Sturmian bounds for HeH₈⁹⁺ as a centred tetrahedron with a larger concentric inverted tetrahedron

Nucleus 1 (charge 2) is at the origin; nuclei 2–5 (charge 1) are 0.96 from the origin along (1,1,1), (1,−1,−1), (−1,1,−1) and (−1,−1,1); nuclei 6–9 (charge 1) are 1.44 from the origin along (−1,−1,−1), (−1,1,1), (1,−1,1) and (1,1,−1). They are held fixed. An electron in ℝ³, at distances r₁, …, r₉ from them, has H = −½Δ − 2/r₁ − 1/r₂ − … − 1/r₉ in atomic units. We enclose its ground energy E.

Bounds are rounded outwards (lower ones down, upper ones up), and the ratios Mv/v up for E's lower bound and down for its upper one. Gaps and percentages of −E come from the printed bounds.

The point group Td makes the sites within {2–5} and {6–9} equivalent. The table gives the distances Rᵢⱼ, the potential of the other charges Zⱼ, and ⟨H⟩ (rounded up) in each nucleus's own 1s orbital. Distances, overlaps and matrices are shown rounded, but used unrounded.
site | to 1 | to 2–5 | to 6–9 | Σ Zⱼ/Rᵢⱼ | 1s energy
1 | – | 0.96 (×4) | 1.44 (×4) | 6.94 | −8.64
2 | 0.96 | 1.57 (×3) | 1.44 (×3), 2.4 | 6.50 | −5.88
6 | 1.44 | 1.44 (×3), 2.4 | 2.35 (×3) | 5.16 | −5.13
Site 1 gives E ≤ −8.64, and merging all 10 units of charge gives E ≥ −50.

In the inner product of −½Δ + k²/2, k/rᵢ = Σₙ Pᵢₙ/n, where Pᵢₙ projects on the n² Sturmians of shell n about site i (hydrogen orbitals, all with exponent k). So H ≥ −k²/2 exactly when K = Σ ZᵢPᵢₙ/n is at most k (Birman–Schwinger). Past shell N, replacing 1/n by 1/(N+1) raises K and gives a lower bound on E, while replacing it by 0 gives an upper bound. As Σₙ Pᵢₙ = 1, either leaves a finite matrix.

For N = 1, K ≤ 5 + ½Σ ZᵢPᵢ₁, and that sum's nonzero eigenvalues are those of Mᵢⱼ = S(Rᵢⱼ)Zⱼ, with the overlap S(R) = (1+kR)e^(−kR). For a positive v, the top one lies between the least and greatest (Mv)ᵢ/vᵢ (Collatz–Wielandt). At k = 6.1, S(0.96) = 0.020, S(1.44) = 0.0015, S(1.57) = 0.00074 and the rest are under 0.0005. Here are M, with its columns summed over equivalent sites, and a v:
M | 1 | 2–5 | 6–9 | v | Mv/v
1 | 2 | 0.079 | 0.006 | 1 | 2.085
2 | 0.039 | 1.002 | 0.005 | 1 | 1.046
6 | 0.003 | 0.005 | 1.000 | 1 | 1.008
So K ≤ 5 + 2.085/2 ≤ 6.1, and E ≥ −18.605.
For the upper bound, K ≥ Σ ZᵢPᵢ₁. At k = 2.6, S(0.96) = 0.288, S(1.44) = 0.112, S(1.57) = 0.086, S(2.35) = 0.016 and S(2.4) = 0.014. Here are M, with its columns summed over equivalent sites, and a v:
M | 1 | 2–5 | 6–9 | v | Mv/v
1 | 2 | 1.152 | 0.449 | 9 | 2.611
2 | 0.576 | 1.259 | 0.351 | 4 | 2.730
6 | 0.224 | 0.351 | 1.047 | 2 | 2.759
So K reaches 2.611 ≥ 2.6, and E ≤ −3.38.

More shells, with k tuned, give these bounds in interval arithmetic. Only functions invariant under Td are needed, as the ground state is positive.
N | functions | tail 10/(N+1) | lower | upper | gap/(−E) | time
1 | 3 | 5 | −18.1 | −3.4 | 167% | 40 ms
2 | 8 | 10/3 | −11.3 | −5.3 | 68% | 40 ms
3 | 15 | 5/2 | −9.37 | −7.01 | 27% | 30 ms
4 | 27 | 2 | −8.97 | −8.11 | 9.8% | 30 ms
6 | 65 | 10/7 | −8.84 | −8.70 | 1.6% | 50 ms
8 | 128 | 10/9 | −8.810 | −8.753 | 0.65% | 70 ms
12 | 350 | 10/13 | −8.796 | −8.776 | 0.23% | 0.3 s
16 | 743 | 10/17 | −8.7913 | −8.7829 | 0.096% | 1.1 s
20 | 1354 | 10/21 | −8.7899 | −8.7852 | 0.053% | 3.7 s
From N = 12 to 20 the gap falls like N^−2.8. The upper bound passes site 1's −8.64 by N = 6. An uncertified Ritz calculation in 396 Gaussians gives −8.7879.

A cut only misprices the weight beyond it. Here, uncertified, are the N = 20 trial state's weights ⟨Pᵢₙ⟩ in percent, the Gaussians' ⟨1/rᵢ⟩ = −∂E/∂Zᵢ, and the same derivative of the N = 2 lower bound.
site | n=1 | 2 | 3 | 4 | 5 | 6 | n>6 | ⟨1/rᵢ⟩ | at N=2
1 | 66.3 | 28.9 | 4.3 | 0.2 | 0.2 | <0.1 | 0.1 | 2.22 | 4.27
2 | 5.9 | 23.5 | 40.1 | 23.5 | 3.6 | 1.1 | 2.3 | 1.02 | 1.55
6 | 0.6 | 5.0 | 20.2 | 36.1 | 25.0 | 6.4 | 6.7 | 0.693 | 1.45
So ⟨−½Δ⟩ ≈ −8.788 + 2×2.22 + 4×1.02 + 4×0.693 ≈ 2.5. Cutting only some sites from 16 shells to 2 drops the lower bound from −8.792 to −10.05 for {6–9} (14% of −E), −9.227 for {2–5} (5.0%) and −8.796 for {1} (0.046%).

Multiplying every length by t, at N = 16, with the nuclear repulsion U ≥ 30.26/t:
t | E | gap/(−E) | E + U at least
0.25 | [−22.1745, −22.1719] | 0.012% | 98.8
0.5 | [−14.3010, −14.2973] | 0.026% | 46.2
0.75 | [−10.7867, −10.7811] | 0.052% | 29.5
1 | [−8.7913, −8.7829] | 0.096% | 21.4
1.25 | [−7.510, −7.496] | 0.19% | 16.6
1.5 | [−6.623, −6.603] | 0.30% | 13.5
2 | [−5.487, −5.451] | 0.66% | 9.64
E rises with t (Lieb–Simon), so each row's lower bound holds out to the next, starting from −50 at t = 0. That keeps E + U above He⁺'s −2 for all t ≤ 2.